Bounds on the lowest ²Σ⁺ and ⁴Σ⁺ levels of HeH₃²⁺ (line, R = 1 bohr)

Three electrons move in the continuum around fixed nuclei: H(1), He, H(2) and H(3) lie on a line in that order, with spacing R, where R = 1. In atomic units Ĥ = h₁ + h₂ + h₃ + 1/r₁₂ + 1/r₁₃ + 1/r₂₃, with h = −∇²/2 − 1/r_H(1) − 2/r_He − 1/r_H(2) − 1/r_H(3). Energies omit the nuclear repulsion, 1/1 + 2·2/1 + 1/2 + 2/2 + 1/3 ≈ 6.833. The point group is C∞v, of whose rotations about the z axis only multiples of 45° are used to sort the states. In each of the sectors ²Σ⁺ (totally symmetric) and ⁴Σ⁺, the levels are E₀ ≤ E₁ ≤ …, with each multiplet counted once. Enclose E₀.

Bounds are rounded outwards (lower ones and ρ down, upper ones up). Percentage gaps come from the printed numbers.

The simplest bound unites the centres. With the hydrogen-like g_A = −∇²/2 − 5/r_A, h = (1/5)g_H(1) + (2/5)g_He + (1/5)g_H(2) + (1/5)g_H(3), so dropping the repulsion and filling each g's shells gives at least −28.125 for doublets (1s² 2s) and −18.75 for quartets (1s 2s 2p). The states of h below −0.59 are counted by the eigenvalues above 1 of its Birman–Schwinger kernel. Expanding that in 2024 Sturmians, with a bound on the rest, shows that eigenvalue number 31 is at most 0.98, so there are only 30: 10×σ + 6×π + 3×δ + φ. Gaussian orbitals |i⟩ approximate those, and 3×σ + 2×π more allow for correlation. Bounds on their residuals prove h ≥ Σ eᵢ|i⟩⟨i| − 0.59(1 − P), where P projects on all 37. These are the main ones used below, with their radius about the centre of charge, their mean inverse distance from each kind of centre (which shows where they sit) and their e:

orbital | √⟨r²⟩ | ⟨1/r_H(1)⟩ | ⟨1/r_He⟩ | ⟨1/r_H(2)⟩ | ⟨1/r_H(3)⟩ | e
1σ | 0.862 | 0.95 | 2.06 | 1.10 | 0.55 | −4.487
2σ | 1.40 | 0.76 | 0.87 | 1.25 | 1.01 | −2.963
3σ | 1.92 | 0.97 | 0.86 | 0.65 | 0.68 | −2.107
1π | 1.65 | 0.59 | 0.78 | 0.70 | 0.49 | −2.062
4σ | 2.2 | 0.51 | 0.63 | 0.54 | 0.61 | −1.562
5σ | 2.8 | 0.45 | 0.52 | 0.68 | 0.53 | −1.364
1δ | 2.7 | 0.39 | 0.44 | 0.43 | 0.37 | −1.166
6σ | 3.9 | 0.43 | 0.42 | 0.33 | 0.29 | −1.016
1φ | 4.2 | 0.26 | 0.28 | 0.28 | 0.26 | −0.724

Without repulsion a configuration has its bare energy, the sum of its e. Bazley's projection restores part of the repulsion: by Cauchy–Schwarz, 1/r₁₂ is at least the operator that is (Q r₁₂ Q)⁻¹ on a set Q of orbital pairs and 0 elsewhere. One use of it is to split Ĥ into pairs, as half the sum of hᵢ + hⱼ + 2/rᵢⱼ. Each term is then above −6.250 (³Σ⁺) as a triplet and −6.896 (¹Σ⁺) as a singlet. That gives (3/4)(−6.250 − 6.896) ≥ −9.860 for doublets, which have on average 3/2 pairs of each kind, and (3/2)(−6.250) ≥ −9.375 for quartets, whose three pairs are all triplets. With the three projected repulsions kept together, a state with an electron outside P is only known to lie above the other two electrons' bound plus that electron's −0.59. That is a ceiling on the bounds, at −7.859 − 0.59 = −8.449 for doublets and −6.829 − 0.59 = −7.419 for quartets. With all pairs in Q, the sectors with the lowest bounds are:

sector | lowest configuration | bare | configurations | E₀ ≥
²Σ⁺ | (1σ)² 2σ | −4.487 − 4.487 − 2.963 = −11.937 | 1933 | −9.536
²Π | (1σ)² 1π | −4.487 − 4.487 − 2.062 = −11.036 | 2816 | −8.762
²Δ | (1σ)² 1δ | −4.487 − 4.487 − 1.166 = −10.140 | 2081 | ceiling
²Φ | (1σ)² 1φ | −4.487 − 4.487 − 0.724 = −9.698 | 1402 | ceiling
²Σ⁻ | 1σ (1π)² | −4.487 − 2.062 − 2.062 = −8.611 | 1205 | ceiling
⁴Σ⁺ | 1σ 2σ 3σ | −4.487 − 2.963 − 2.107 = −9.557 | 797 | −7.945
⁴Π | 1σ 2σ 1π | −4.487 − 2.963 − 2.062 = −9.512 | 1313 | −7.811
⁴Δ | 1σ 2σ 1δ | −4.487 − 2.963 − 1.166 = −8.616 | 955 | ceiling
⁴Σ⁻ | 1σ (1π)² | −4.487 − 2.062 − 2.062 = −8.611 | 667 | ceiling
⁴Φ | 1σ 2σ 1φ | −4.487 − 2.963 − 0.724 = −8.174 | 634 | ceiling

The next bare energies in ²Σ⁺ are (1σ)² 3σ at −11.081, (1σ)² 4σ at −10.536 and 1σ (2σ)² at −10.413. The next bare energies in ⁴Σ⁺ are 1σ 2σ 4σ at −9.012, 1σ 2σ 5σ at −8.814 and 1σ 2σ 6σ at −8.466. With Q limited to pairs of the lowest orbitals (53 s in all), the ceiling and the first two levels' bounds are:

orbitals | ²Σ⁺ ceiling | E₀ ≥ | E₁ ≥ | ⁴Σ⁺ ceiling | E₀ ≥ | E₁ ≥
2 | −8.573 | −10.091 | −9.720 | −7.470 | −8.988 | −8.443
3 | −8.543 | −9.683 | −9.516 | −7.450 | −8.423 | −8.225
5 | −8.536 | −9.676 | −9.509 | −7.450 | −8.423 | −8.225
7 | −8.523 | −9.642 | −8.950 | −7.438 | −8.004 | −7.865
13 | −8.520 | −9.634 | −8.947 | −7.437 | −8.001 | −7.864
18 | −8.512 | −9.623 | −8.928 | −7.434 | −7.988 | −7.605
30 | −8.507 | −9.613 | −8.919 | −7.431 | −7.981 | −7.554
32 | −8.498 | −9.591 | −8.901 | −7.425 | −7.963 | −7.541
37 | −8.449 | −9.536 | −8.838 | −7.419 | −7.945 | −7.530

For a normalized ψ of K symmetrized correlated Gaussians, λ = ⟨Ĥ⟩ is an upper bound and r = (Ĥ − λ)ψ is the residual. If λ < ρ ≤ E₁, then (Ĥ − E₀)(Ĥ − ρ) ≥ 0, which gives Temple's E₀ ≥ λ − ‖r‖²/(ρ − λ). Even with half its kinetic energy, h is certified to stay above −6.9. So with T the electrons' kinetic energy and any s > 0, Ĥ + c ≥ (T + s)/2 for c = 20.7 + s/2. Dividing the product by Ĥ + c discounts the residual's short wavelengths, and gives the weighted bound E₀ ≥ λ − μ(ρ + c)/(ρ − λ) for a certified μ ≥ 2⟨r|(T + s)⁻¹|r⟩. Both norms are rounded up far enough to cover the rounding of λ.

²Σ⁺ has ρ = −8.838, s = 5 and c = 23.2:

K | λ | ‖r‖² | μ | Temple's bound | weighted bound | seconds
4 | −9.204 | 9.01 | 0.288 | −33.9 | −20.506 | 0.4
8 | −9.328 | 6.66 | 0.148 | −23.0 | −13.666 | 0.8
16 | −9.382 | 5.09 | 0.0799 | −18.74 | −11.492 | 1.9
32 | −9.413 | 3.30 | 0.0317 | −15.16 | −10.205 | 5.2
64 | −9.425 | 2.09 | 0.0116 | −12.99 | −9.709 | 16
128 | −9.4298 | 1.17 | 0.00327 | −11.41 | −9.5092 | 57
256 | −9.4310 | 0.533 | 0.000798 | −10.330 | −9.4504 | 200

In the last row ρ − λ = 0.5930, so the weighted bound subtracts 0.000798·14.362/0.5930 ≤ 0.0194.

⁴Σ⁺ has ρ = −7.53, s = 5 and c = 23.2:

K | λ | ‖r‖² | μ | Temple's bound | weighted bound | seconds
4 | −7.658 | 7.13 | 0.277 | −63.4 | −41.569 | 0.3
8 | −7.785 | 5.43 | 0.149 | −29.1 | −16.942 | 0.6
16 | −7.856 | 4.06 | 0.0792 | −20.4 | −11.663 | 1.5
32 | −7.892 | 2.88 | 0.0310 | −15.85 | −9.234 | 4.4
64 | −7.904 | 1.76 | 0.0112 | −12.61 | −8.374 | 15
128 | −7.909 | 1.05 | 0.00299 | −10.68 | −8.033 | 56
256 | −7.9104 | 0.549 | 0.000700 | −9.36 | −7.9393 | 210

In the last row ρ − λ = 0.3804, so the weighted bound subtracts 0.000700·15.67/0.3804 ≤ 0.0289.

Here are the lower bounds together. In brackets is each one's gap to the best upper bound, relative to the ionization energy (the ion's ground energy, from a separate trial function, less this level's upper bound: −7.788 + 9.431 = 1.643 for ²Σ⁺) and the mean electron repulsion (1.527 for ⁴Σ⁺).

method | ²Σ⁺ | ⁴Σ⁺
united centres | −28.125 (1138%) | −18.75 (710%)
bare | −11.937 (153%) | −9.557 (108%)
pairs | −9.860 (26%) | −9.375 (96%)
Bazley, 37 orbitals | −9.536 (6.4%) | −7.945 (2.3%)
Temple | −10.330 (55%) | −9.36 (95%)
weighted | −9.4504 (1.2%) | −7.9393 (1.9%)
E₀ ∈ | [−9.4504, −9.4310] | [−7.9393, −7.9104]

⁴Σ⁺ − ²Σ⁺ is in [1.4917, 1.5400], and the first row whose bound on ⁴Σ⁺ proves that order is "pairs". Adding at least 6.833 for the centres puts ²Σ⁺ above −2.618, at least 0.729 above separated ground-state He + H + H⁺ + H⁺ (at most −(2 − 5/16)² − 1/2 ≤ −3.347, by a screened 1s² trial function). Adding at least 6.833 for the centres puts ⁴Σ⁺ above −1.107, at least 1.893 above separated ground-state He⁺ + H + H + H⁺ (−2 − 1/2 − 1/2 = −3). The lowest doublet is ²Σ⁺, as the same methods give ²Π ≥ −8.762 and at least −8.449 in every other sector. The lowest quartet is ⁴Σ⁺, as the same methods give ⁴Π ≥ −7.811 and at least −7.419 in every other sector. The last trial functions have these means, which are not bounds (Σ runs over the electrons or their pairs, and equivalent centres are averaged):

state | kinetic energy | r₁₂ | Σ1/rᵢⱼ | Σ1/r_H(1) | Σ1/r_He | Σ1/r_H(2) | Σ1/r_H(3)
²Σ⁺ | 4.857 | 1.77 | 2.245 | 2.558 | 4.314 | 3.120 | 2.228
⁴Σ⁺ | 4.941 | 2.40 | 1.527 | 2.482 | 3.487 | 2.744 | 2.177